Three electrons in a double well, in one dimension

Three electrons (ħ = m = 1) move in the continuum on the whole line, in the potential v(x) = −7 exp(−(x + 1)²/0.5625) − 6 exp(−(x − 1)²/0.5625). They have the softened Coulomb repulsion w(r) = 1/√(r² + 0.25). E is the lowest doublet, and E′ the lowest quartet.

Bounds, including those on v, orbital energies and Onsager's cost, are rounded outwards (lower ones down, upper ones up). Gaps and the percentage recovered come from the printed numbers.

Cutting the line at ±8 with Neumann conditions can only lower E, and v ≥ −0.001 outside. With one, two or three electrons out there, their repulsion dropped and the rest bounded as below, the energy is at least −8.560 − 0.001 = −8.561, −4.906 − 2 × 0.001 = −4.908 or −3 × 0.001 = −0.003. So a lower bound for |x| < 8 holds on the whole line, up to −8.561.

Inside the cuts, orbitals 1 to 4 have energies of at least −4.906, −4.073, −1.689, −0.602. Dropping w gives E ≥ −2 × 4.906 − 4.073 = −13.885.

Onsager: w is positive definite, so the three electrons with countercharges 1.5 and 1.1 at −1 and 1 have energy ≥ 0, self-terms included. In place of their repulsion, v gains 1.5w(|x + 1|) + 1.1w(|x − 1|), at a cost of ½(3 + 1.5² + 1.1²)w(0) + 1.65w(2) ≤ 7.261. The new levels inside the cuts give E ≥ −2 × 1.866 − 1.452 − 7.261 = −12.445, recovering 56% of w's effect (about 2.59).

A preliminary trial state gives E ≤ −11.29. Bazley's inequality w ≥ P[P(w + c)⁻¹P]⁻¹P − c holds for any projection P and shift c > 0. If P keeps the orbital products with energy under the cutoff −11.29 + 3c, all others stay at or above −11.29, and a finite matrix gives the bound. Projected singly, the pairs in the orbitals (1,1,2), even or odd under exchange, would trade means for harmonic means:
pair | number | ⟨w⟩ | 1/⟨1/(w + 0.5)⟩ − 0.5
(1,1) even | 1 | 1.501 | 1.390
(1,2) odd | 1.5 | 0.592 − 0.053 ≈ 0.539 | 0.514
(1,2) even | 0.5 | 0.592 + 0.053 ≈ 0.645 | 0.567
First order is about −13.885 + 1.501 + 1.5 × 0.539 + 0.5 × 0.645 ≈ −11.253. The cutoff −9.79 keeps seven doublets and gives −11.363. The best trial state's main configurations in the first eight orbitals have these uncertified weights.
orbitals | energy | in that matrix's lowest state | in the best trial state
(1,1,2) | −2 × 4.906 − 4.073 = −13.885 | 0.9922 | 0.9879
(1,1,3) | −2 × 4.906 − 1.689 = −11.501 | 0.0050 | 0.0053
(1,1,4) | −2 × 4.906 − 0.602 = −10.414 | 0.0014 | 0.0018
(1,2,3) | −4.906 − 4.073 − 1.689 = −10.668 | 0.0014 | 0.0015
(1,2,4) | −4.906 − 4.073 − 0.602 = −9.581 | left out | 0.0011
(2,3,3) | −4.073 − 2 × 1.689 = −7.451 | left out | 0.0006
all others | – | under 0.0005 | 0.0018

Rayleigh–Ritz with walls at ±8 gives upper bounds, and gaps are relative to w's effect, 2.59.
c | cutoff | Neumann states | lower | upper | gap | time
0.5 | −9.79 | 7 | −11.363 | −11.280 | 3.2% | 20 ms
1 | −8.29 | 27 | −11.338 | −11.286 | 2.0% | 30 ms
2 | −5.29 | 90 | −11.311 | −11.296 | 0.58% | 40 ms
3 | −2.29 | 308 | −11.3044 | −11.2983 | 0.24% | 90 ms
5 | 3.71 | 1425 | −11.3012 | −11.2995 | 0.066% | 1.1 s
With fewer states, Neumann cuts at ±2 give −11.678 inside and −9.952 outside, and walls there give −10.938. Neumann cuts at ±3 give −11.303 inside and −8.566 outside, and walls there give −11.297. Altogether −11.3012 ≤ E ≤ −11.2995.

The same method encloses the other state.
state | bound without w (inside the cuts) | main orbitals and weight | lower | upper | minus E
lowest quartet | −10.668 | (1,2,3), 98% | −8.5735 | −8.5723 | [2.7260, 2.7289]

Other repulsions give:
w | E | E′ − E
0.1/√(r² + 0.25) | [−13.62131, −13.62116] | [3.16789, 3.16816]
0.25/√(r² + 0.25) | [−13.22969, −13.22893] | [3.09429, 3.09561]
0.5/√(r² + 0.25) | [−12.5823, −12.5798] | [2.9711, 2.9755]
1.5/√(r² + 0.25) | [−10.0475, −10.0391] | [1.8391, 2.4775]